Be₂⁷⁺ at a bond length of 0.6, lowest σu state: a lower bound from the local energy, built term by term

An electron moves around two fixed nuclei on the z axis: A, of charge 4, at z = −0.3, and B, of charge 4, at z = 0.3. Its distances are a from A and b from B. E is the lowest level with angular momentum 0 about the z axis that is odd in z. In atomic units, without the constant Coulomb energy between A and B,
  H = −∇²/2 + V, with V = −4/a − 4/b.
A large variational calculation gives E ≈ −11.0172 (computed), and the continuum for this symmetry starts at 0. The task is to prove a lower bound without a basis set.

Use the prolate spheroidal coordinates λ = 5(a + b)/3 and μ = 5(a − b)/3, and let p = λ² − μ², so that λ ≥ 1, −1 ≤ μ ≤ 1 and V = −80λ/(3p). The lowest state is unique and has no nodes beyond those that its symmetry forces, so it is χ times a function of λ and μ that is even in μ, where χ = z. As ∇²χ = 0, ∇²(χf) = χΔf, where Δf = ∇²f + 2∇χ·∇f/χ. Then
  |∇λ|² = 100(λ² − 1)/(9p), |∇μ|² = 100(1 − μ²)/(9p), ∇λ·∇μ = 0, Δλ = 400λ/(9p) − 200/(9λp), Δμ = 200/(9μp) − 400μ/(9p).

The local energy of φ = χ exp(−S) is
  W = Hφ/φ = V + ΔS/2 − |∇S|²/2.
For any state ψ of this form, integration by parts gives ⟨ψ|H − W|ψ⟩ = ∫|∇ψ − ψ∇φ/φ|²/2 ≥ 0, so E ≥ inf W (Barta's inequality). Here S must be finite inside the region. It may have cusps, but no kink across a surface, which would add a delta function to W. W is concave in the coefficients of S, so optimizing them is a convex problem with one constraint for each configuration, and only a few constraints are active. Adding a multiple of f to S changes W at the rate Δf/2 − ∇S·∇f. It can raise the best bound by at most its coefficient times the sum of these rates, weighted by the active constraints' Lagrange multipliers. Limits are for ε → 0⁺. Where W diverges, the constraint is that its leading coefficient is not negative, and the rates are those of that coefficient. The rates use the printed coefficients. Multipliers and optimized values are only computed. The multipliers add up to 1, apart from those where W diverges, and negligible ones are left out. “Proved” means that W ≥ the bound, with its denominators cleared, was verified rigorously for all configurations by Bernstein subdivision. Proved bounds are rounded down, and the gaps and their percentages come from the bounds and E as printed.

Start with S = αλ, for which
  W = −100α/(9λp) − 50α²(λ² − 1)/(9p) + 40(5α − 6)λ/(9p).
With α = 2.4, E ≥ −32 is proved, which leaves a gap of 21 to the computed E.
At the optimum, the active constraints are:
  (1) λ = 1/ε + 1, μ = 0 (far away, in the midplane): W → −50α²/9, multiplier 1
  (2) λ = 1 + ε, μ = 1 (at B): εW → 50α/9 − 40/3, multiplier 4.8

Each new term comes from a scan of simple ones, with constants sized from the variational wave function. Every candidate in turn is added, with all the coefficients roughly optimized, and one is picked by how much of the gap it closes, with a penalty for a long Δf. The other candidates shown are sampled afterwards, favouring those that gain, but leaving out any that beat it or nearly tie. Pairs of the candidates shown are tried too, though some may be skipped. A pair is kept only if it looks clearly better than those tried that include the term picked and have no tiny coefficient. The search also tries dropping a term that it added earlier, or changing any constant in it. These tries are reported only when they are adopted.

Round 1. About 17 candidates are tried for a term βf, including these:
  f = λ/(2 + λ), Δf = −400(2 − 4λ² − λ³)/(9λ(2 + λ)³(λ² − μ²)).
  f = ln(4 + μ) + ln(4 − μ), Δf = −200(16 − 27μ² + μ⁴)/(3(λ² − μ²)(μ² − 16)²).
  f = ln(λ), Δf = 100(3 − 1/λ²)/(9p).
  f = 1/(4 + μ) + 1/(4 − μ), Δf = −1600(48 − 79μ² + μ⁴)/(9(λ² − μ²)(μ² − 16)³).
With all the coefficients optimized again:
  f | rates at (1), (2) | weighted sum | best β | bound
  λ/(2 + λ) | 0, 1.2 | 5.8 | 4.6 | −15.5
  ln(4 + μ) + ln(4 − μ) | 0, 0.74 | 3.6 | 4.8 | −18.1
  ln(λ) | 0, 5.6 | 27 | 0.84 | −15.1
  1/(4 + μ) + 1/(4 − μ) | 0, −0.40 | −1.9 | −9.1 | −18.2
Keep ln(λ), so that S = αλ + β ln(λ).
With β = 0.84 and α = 1.56, E ≥ −15.1 is proved, which leaves a gap of 4.1.
At the optimum, the active constraints are:
  (1) λ = 1.64, μ = 1 (on the axis, 0.19 from B): multiplier 1
  (2) λ = 1 + ε, μ = 1 (at B): εW → 50α/9 + 50β/9 − 40/3, multiplier 0.96
Constraint (1) lies on μ = 1, where
  W = −50β/(9λ²) − 100β/(9λ²(λ² − 1)) − 100α/(9λ(λ² − 1)) + 200β/(9(λ² − 1)) + 40(5α − 6)λ/(9(λ² − 1)) − 50(β/λ + α)²/9.

Round 2. About 10 candidates are tried for a term γf, including these:
  f = ln(1.5 − μ²), Δf = (200(5μ² − 3)/(1.5 − μ²) + 400(μ⁴ − μ²)/(1.5 − μ²)²)/(9p).
  f = ln(1.3 + μ) + ln(1.3 − μ), Δf = −20000(169 − 315μ² + 100μ⁴)/(3(100μ² − 169)²(λ² − μ²)).
  f = λμ², Δf = 200(3λ − μ²/λ − 3λμ²)/(9p).
  f = ln(4 + μ) + ln(4 − μ).
  f = ln(2 − μ²), Δf = (200(5μ² − 3)/(2 − μ²) + 400(μ⁴ − μ²)/(2 − μ²)²)/(9p).
With all the coefficients optimized again:
  f | rates at (1), (2) | weighted sum | best γ | bound
  ln(1.5 − μ²) | 26, 22 | 47 | 0.14 | −11.9
  ln(1.3 + μ) + ln(1.3 − μ) | 19, 16 | 34 | 0.18 | −11.7
  λμ² | −27, −5.6 | −32 | −0.13 | −12.4
  ln(4 + μ) + ln(4 − μ) | 0.88, 0.74 | 1.6 | 3.0 | −11.2
  ln(2 − μ²) | 13, 11 | 24 | 0.24 | −11.6
Keep ln(4 + μ) + ln(4 − μ), so that S = αλ + β ln(λ) + γ(ln(4 + μ) + ln(4 − μ)).
With γ = 3, β = 0.73 and α = 1.292, E ≥ −11.185 is proved, which leaves a gap of 0.17.
At the optimum, the active constraints are:
  (1) λ = 1.8, μ = 0.8 (0.30 from B): multiplier 0.9
  (2) λ = 1, μ = 0.8 (between A and B, 0.060 from B): multiplier 0.1
Constraint (2) lies on λ = 1, where
  W = 20(5α + 5β − 12)/(9(1 − μ²)) + 100γ/(9μ(1 − μ²)(4 + μ)) − 200γμ/(9(1 − μ²)(4 + μ)) − 100γ/(9μ(1 − μ²)(4 − μ)) + 200γμ/(9(1 − μ²)(4 − μ)) − 50γ/(9(4 + μ)²) − 50γ/(9(4 − μ)²) − 50(γ/(4 + μ) − γ/(4 − μ))²/9.

Round 3. About 8 candidates are tried for a term δf, including these:
  f = 1/(2 + μ) + 1/(2 − μ), Δf = −800(12 − 19μ² + μ⁴)/(9(λ² − μ²)(μ² − 4)³).
  f = λμ².
  f = ln(2 − μ²).
  f = ln(2 + μ) + ln(2 − μ), Δf = −200(4 − 7μ² + μ⁴)/(3(λ² − μ²)(μ² − 4)²).
With all the coefficients optimized again:
  f | rates at (1), (2) | weighted sum | best δ | bound
  1/(2 + μ) + 1/(2 − μ) | 0.39, 2.8 | 0.63 | 0.11 | −11.120
  λμ² | −2.23, 19.1 | −0.097 | no gain (meaning under about 1% of what is left to gain)
  ln(2 − μ²) | −1.0, −7.2 | −1.6 | −0.039 | −11.128
  ln(2 + μ) + ln(2 − μ) | −0.15, −1.1 | −0.25 | −0.32 | −11.116
Keep ln(2 + μ) + ln(2 − μ), so that S = αλ + β ln(λ) + γ(ln(4 + μ) + ln(4 − μ)) + δ(ln(2 + μ) + ln(2 − μ)).
With δ = −0.3, γ = 4.39, β = 0.73 and α = 1.285, E ≥ −11.119 is proved, which leaves a gap of 0.10.
A further scan has too few forms of term left, so stop here.

In all, S = 1.285λ + 0.73 ln(λ) + 4.39(ln(4 + μ) + ln(4 − μ)) − 0.3(ln(2 + μ) + ln(2 − μ))
gives E ≥ −11.119. The gap is 0.49% of the first one, and 0.92% of the binding energy. Optimized, all the terms give −11.116, and leaving out one that was added earlier would give:
  without ln(λ): −17.9
  without ln(4 + μ) + ln(4 − μ): −11.32